Bounds on the width of the lowest band of a planar rotor in the potential 8 cos 2φ + 10 cos 3φ + 5 cos 6φ

A planar rotor has H = (n − g)² + V in units of its rotational constant, with V = 8 cos 2φ + 10 cos 3φ + 5 cos 6φ and n = −i d/dφ on functions of period 2π. A flux of g quanta threads its ring. Bound the width of the lowest band, Δ, which is the ground energy at g = ½ minus that at g = 0.

Bounds, including derived ones, are rounded outwards (lower ones down, upper ones up). The relative width of Δ's interval comes from the printed numbers.

Gauging g away makes ψ periodic at g = 0 and antiperiodic at g = ½. Let E₀ be the lowest periodic level, and E₊ and E₋ the lowest even and odd antiperiodic ones, so that Δ = min(E₊, E₋) − E₀. In z = cos φ, V = 160z⁶ − 240z⁴ + 40z³ + 106z² − 30z − 13. Each of these states has the sign of a known function G, so μₜ = ∫zᵗ Gψ dφ are moments of a positive measure (Handy and Bessis). Write (H − E)Gh = GR, with primes for d/dz. Then ∫GRψ = 0 for h = zᵗ is their recursion, and their Hankel minors are nonnegative.
For E₀, with G = 1 and μ₀ = 1:
  R = (z² − 1)h″ + zh′ + (160z⁶ − 240z⁴ + 40z³ + 106z² − 30z − 13 − E)h
  160μₜ₊₆ − 240μₜ₊₄ + 40μₜ₊₃ + 106μₜ₊₂ − 30μₜ₊₁ + [(t² − 13) − E]μₜ − t(t − 1)μₜ₋₂ = 0
  μ₆ = (13 + E + 30μ₁ − 106μ₂ − 40μ₃ + 240μ₄)/160
  μ₇ = (12μ₁ + Eμ₁ + 30μ₂ − 106μ₃ − 40μ₄ + 240μ₅)/160
  μ₈ = (43 + 3E + 90μ₁ − 300μ₂ + 2Eμ₂ − 60μ₃ + 508μ₄ − 80μ₅)/320
  μ₄μ₆ − μ₅² = (13μ₄ + Eμ₄ + 30μ₁μ₄ − 106μ₂μ₄ − 40μ₃μ₄ + 240μ₄² − 160μ₅²)/160 ≥ 0
For E₊, with G = cos(φ/2) and μ₀ = 1:
  R = (z² − 1)h″ + (2z − 1)h′ + (160z⁶ − 240z⁴ + 40z³ + 106z² − 30z − 12.75 − E)h
  160μₜ₊₆ − 240μₜ₊₄ + 40μₜ₊₃ + 106μₜ₊₂ − 30μₜ₊₁ + [0.25(4t² + 4t − 51) − E]μₜ − tμₜ₋₁ − t(t − 1)μₜ₋₂ = 0
  μ₆ = (51 + 4E + 120μ₁ − 424μ₂ − 160μ₃ + 960μ₄)/640
  μ₇ = (4 + 43μ₁ + 4Eμ₁ + 120μ₂ − 424μ₃ − 160μ₄ + 960μ₅)/640
  μ₈ = (169 + 12E + 376μ₁ − 1218μ₂ + 8Eμ₂ − 240μ₃ + 2032μ₄ − 320μ₅)/1280
  μ₄μ₆ − μ₅² = (51μ₄ + 4Eμ₄ + 120μ₁μ₄ − 424μ₂μ₄ − 160μ₃μ₄ + 960μ₄² − 640μ₅²)/640 ≥ 0
For E₋, with G = sin(φ/2) and μ₀ = 1:
  R = (z² − 1)h″ + (2z + 1)h′ + (160z⁶ − 240z⁴ + 40z³ + 106z² − 30z − 12.75 − E)h
  160μₜ₊₆ − 240μₜ₊₄ + 40μₜ₊₃ + 106μₜ₊₂ − 30μₜ₊₁ + [0.25(4t² + 4t − 51) − E]μₜ + tμₜ₋₁ − t(t − 1)μₜ₋₂ = 0
  μ₆ = (51 + 4E + 120μ₁ − 424μ₂ − 160μ₃ + 960μ₄)/640
  μ₇ = (−4 + 43μ₁ + 4Eμ₁ + 120μ₂ − 424μ₃ − 160μ₄ + 960μ₅)/640
  μ₈ = (169 + 12E + 344μ₁ − 1218μ₂ + 8Eμ₂ − 240μ₃ + 2032μ₄ − 320μ₅)/1280
  μ₄μ₆ − μ₅² = (51μ₄ + 4Eμ₄ + 120μ₁μ₄ − 424μ₂μ₄ − 160μ₃μ₄ + 960μ₄² − 640μ₅²)/640 ≥ 0

An h with R > 0 contradicts this, and so excludes E. For G = 1 and E = −7,
  h = −z⁸ + z⁷ + 2z⁶ − 2.1z⁵ − 1.4z⁴ + 1.56z³ + 0.77z² − 0.55z − 0.271
  h′ = −8z⁷ + 7z⁶ + 12z⁵ − 10.5z⁴ − 5.6z³ + 4.68z² + 1.54z − 0.55
  h″ = −56z⁶ + 42z⁵ + 60z⁴ − 42z³ − 16.8z² + 9.36z + 1.54
  R = −160z¹⁴ + 160z¹³ + 560z¹² − 616z¹¹ − 770z¹⁰ + 969.6z⁹ + 499.2z⁸ − 758z⁷ − 135.16z⁶ + 288.26z⁵ + 3.86z⁴ − 45.56z³ + 3.034z² + 1.52z + 0.086
R is positive for −1 < z < 1, with minimum 0.0018 at z ≈ 0.414. Here h changes sign at z ≈ −0.503 and 0.985. Kept only where h < 0, so that hR < 0, the test function is a trial state of energy below E, so E₀ < −7.
For G = cos(φ/2) and E = −8.3,
  h = z⁸ − 0.7z⁷ − 2z⁶ + 1.3z⁵ + 1.6z⁴ − z³ − 0.72z² + 0.286z + 0.248
  h′ = 8z⁷ − 4.9z⁶ − 12z⁵ + 6.5z⁴ + 6.4z³ − 3z² − 1.44z + 0.286
  h″ = 56z⁶ − 29.4z⁵ − 60z⁴ + 26z³ + 19.2z² − 6z − 1.44
  R = 160z¹⁴ − 112z¹³ − 560z¹² + 416z¹¹ + 814z¹⁰ − 656.2z⁹ − 570.65z⁸ + 503.475z⁷ + 176.88z⁶ − 176.825z⁵ − 16.02z⁴ + 21.886z³ + 0.392z² − 0.7007z + 0.0504
R is positive for −1 < z < 1, with minimum 0.0024 at z ≈ 0.111. As h > 0 too, the local energy E + R/h exceeds E, and E₊ > −8.3 (Barta).
The table has the best bounds found as more moments are used, each with an exactly checked h. Diagonalization guides the search for E.

moments up to | E₀ | E₊ | E₋ | Δ | seconds
z⁶ | [−15.2, 23.1] | [−14.9, 23.5] | [−14.9, 23.5] | ≤ 38.7 | 0.09
z⁸ | [−13.4, 11.6] | [−13.0, 0.8] | [−13.5, 11.3] | ≤ 14.2 | 0.1
z¹⁰ | [−10.4, −3.7] | [−10.5, −4.7] | [−10.2, −4.3] | ≤ 5.7 | 0.1
z¹² | [−9.3, −5.7] | [−9.2, −6.3] | [−9.3, −5.4] | ≤ 3 | 0.1
z¹⁶ | [−8.03, −7.66] | [−7.97, −7.76] | [−8.03, −7.65] | ≤ 0.27 | 0.2
z²⁰ | [−7.880, −7.843] | [−7.869, −7.853] | [−7.869, −7.833] | ≤ 0.027 | 0.3
z²⁴ | [−7.8624, −7.8608] | [−7.86150, −7.86081] | [−7.8525, −7.8510] | ≤ 0.00159 | 0.4
z²⁸ | [−7.861622, −7.861538] | [−7.861159, −7.861134] | [−7.851780, −7.851733] | [0.000379, 0.000488] | 0.7
z³² | [−7.8615813, −7.8615789] | [−7.86114589, −7.86114515] | [−7.8517580, −7.8517564] | [0.00043301, 0.00043615] | 1
z⁴⁰ | [−7.861580082, −7.861580080] | [−7.861145503, −7.861145501] | [−7.851757236, −7.851757235] | [0.000434577, 0.000434581] | 2

The last interval for Δ has a width of 9.2×10⁻⁶ times its midpoint. At g = ½ the ground state is even about φ = 0 in this gauge, and the first excitation energy lies in [0.009388265, 0.009388268].

The same method gives Δ as the moment of inertia is scaled, with V and the unit of energy kept. The factor 3 was not tried, as diagonalization gives too small a Δ there.

factor | Δ
0.5 | [0.019619, 0.019640]
1 | [0.000434577, 0.000434581]
2 | [0.000002017, 0.000002041]